Ground-state bootstrap of three coupled Kerr oscillators with two-photon driving

Bosonic modes a, b and c have, with no cut-off on the number of quanta,
  H = a†²a² − 2a†a − 0.5(a†² + a²) + 2b†²b² − b†b + c†²c² − c†c + 0.25(c†² + c²) − 0.25(a†b + b†a) + (a†c† + ac).
Bound its lowest eigenvalue E₀ on both sides.

Bounds, including derived ones, are rounded outwards (lower ones down, upper ones up). Widths and growth factors come from the printed numbers.

Means are taken in a ground state, averaged over (a, b, c) → (−a, −b, −c) and complex conjugation, so they are real. The equations of motion are
  [a, H] = 2a†a² − a† − 2a − 0.25b + c†
  [b, H] = 4b†b² − 0.25a − b
  [c, H] = 2c†c² + a† + 0.5c† − c
Stationarity, ⟨[O, H]⟩ = 0, gives
  O = a²: 4⟨a†a³⟩ − 2⟨a²⟩ − 2⟨a†a⟩ − 0.5⟨ab⟩ + 2⟨c†a⟩ − 1 = 0
  O = a†b: −2⟨a†b†a²⟩ + 4⟨b†²ab⟩ − 0.25⟨a†a⟩ + ⟨ab⟩ + ⟨b†a⟩ + 0.25⟨b†b⟩ − ⟨bc⟩ = 0
  O = ab: 2⟨a†a²b⟩ + 4⟨b†ab²⟩ − 0.25⟨a²⟩ − 3⟨ab⟩ − ⟨b†a⟩ − 0.25⟨b²⟩ + ⟨c†b⟩ = 0
  O = b²: 8⟨b†b³⟩ − 0.5⟨ab⟩ + 2⟨b²⟩ = 0
  O = c²: 4⟨c†c³⟩ + 2⟨c†a⟩ + ⟨c†c⟩ + 0.5 = 0
No operator lowers the ground energy, so ⟨O†[H, O]⟩ ≥ 0:
  O = a: −2⟨a†²a²⟩ + ⟨a²⟩ + 2⟨a†a⟩ + 0.25⟨b†a⟩ − ⟨ac⟩ ≥ 0
  O = a†: 2⟨a†²a²⟩ − ⟨a²⟩ + 2⟨a†a⟩ − 0.25⟨b†a⟩ + ⟨ac⟩ − 2 ≥ 0
  O = b: −4⟨b†²b²⟩ + 0.25⟨b†a⟩ + ⟨b†b⟩ ≥ 0
  O = b†: 4⟨b†²b²⟩ − 0.25⟨b†a⟩ + 7⟨b†b⟩ − 1 ≥ 0
  O = a†a: 2⟨a²⟩ + 0.25⟨b†a⟩ − ⟨ac⟩ ≥ 0
  O = a†b: 2⟨a†²b†a²b⟩ − 4⟨a†b†²ab²⟩ + 0.25⟨a†b†a²⟩ − ⟨b†a²b⟩ + 3⟨a†b†ab⟩ − 0.25⟨b†²ab⟩ + ⟨b†abc⟩ − 4⟨b†²b²⟩ + 0.25⟨b†a⟩ − ⟨b†b⟩ ≥ 0

By themselves, squares O†O with O above degree 2 add nothing, since their leading terms can't cancel. They count in the rows that impose both ⟨O†O⟩ ≥ 0 and ⟨O†[H, O]⟩ ≥ 0. The table has the least and greatest ⟨H⟩ that the constraints allow, for all O up to a degree, from exactly checked semidefinite duals. The width between them is relative to 2.18, the best upper bound's gain over the best coherent state, whose energy is about −4.866.

constraints | free moments | lower | upper | width | seconds
squares only | 78 | −7.27 | none | — | 0.2
both, degree 2 | 144 | −7.26 | −2.35 | 2.3 | 1
both, degree 3 | 502 | −7.17 | −6.37 | 0.37 | 74

A trial state with 18 oscillator states a mode gives E₀ ≤ −7.05. With constraints left out at degree 3, each bound's distance from the opposite end of the best interval, [−7.17, −7.05], grows by the factor in brackets:

restriction | lower | upper
O above degree 2 only annihilates | −7.24 (×1.6) | −2.59 (×5.7)
O above degree 2 has at most one creation operator | −7.20 (×1.3) | −3.84 (×4.2)
no O above degree 2 mixes modes | −7.25 (×1.7) | −4.10 (×3.8)
⟨O†[H, O]⟩ ≥ 0 only to degree 2, stationarity kept | −7.19 (×1.2) | −4.77 (×3.0)
⟨O†O⟩ only to degree 2 | −7.24 (×1.6) | −5.40 (×2.2)

With ⟨H⟩ at most the trial state's energy, the constraints bound other means, beside uncertified values.

mean of | certified at degree 3 | an optimum with squares only
a†a | [1.88, 2.25] | 2.13
b†b | [0.911, 0.984] | 0.95
c†c | [1.24, 1.56] | 1.42
a†²a² | [2.5, 3.7] | 3.16
a†² + a² | [2.09, 3.00] | 2.71
a†b + b†a | [1.16, 1.43] | 1.35
a†b† + ab | [0.62, 1.14] | 0.96
a†b†ab | [1.68, 2.16] | 1.99

The best coherent state, rounded to a = 1.4, b = 0.6 and c = −1, gives E₀ ≤ −4.859. On the Fock states |1, 1, 1⟩, |2, 1, 2⟩, |3, 1, 1⟩, |3, 1, 3⟩, |4, 1, 2⟩,
  H = [−4, 2, −0.5√6, 0, 0; 2, −3, 0, 3, −√3; −0.5√6, 0, −2, 0.25√6, 2√2; 0, 3, 0.25√6, 2, 0; 0, −√3, 2√2, 0, 3],
and the vector (1, −1, 0.42, 0.32, −0.31) gives E₀ ≤ −6.50. The ratio ⟨a†²a²⟩/⟨a†a⟩² is in [0.49, 1.05], which doesn't decide between bunching and antibunching.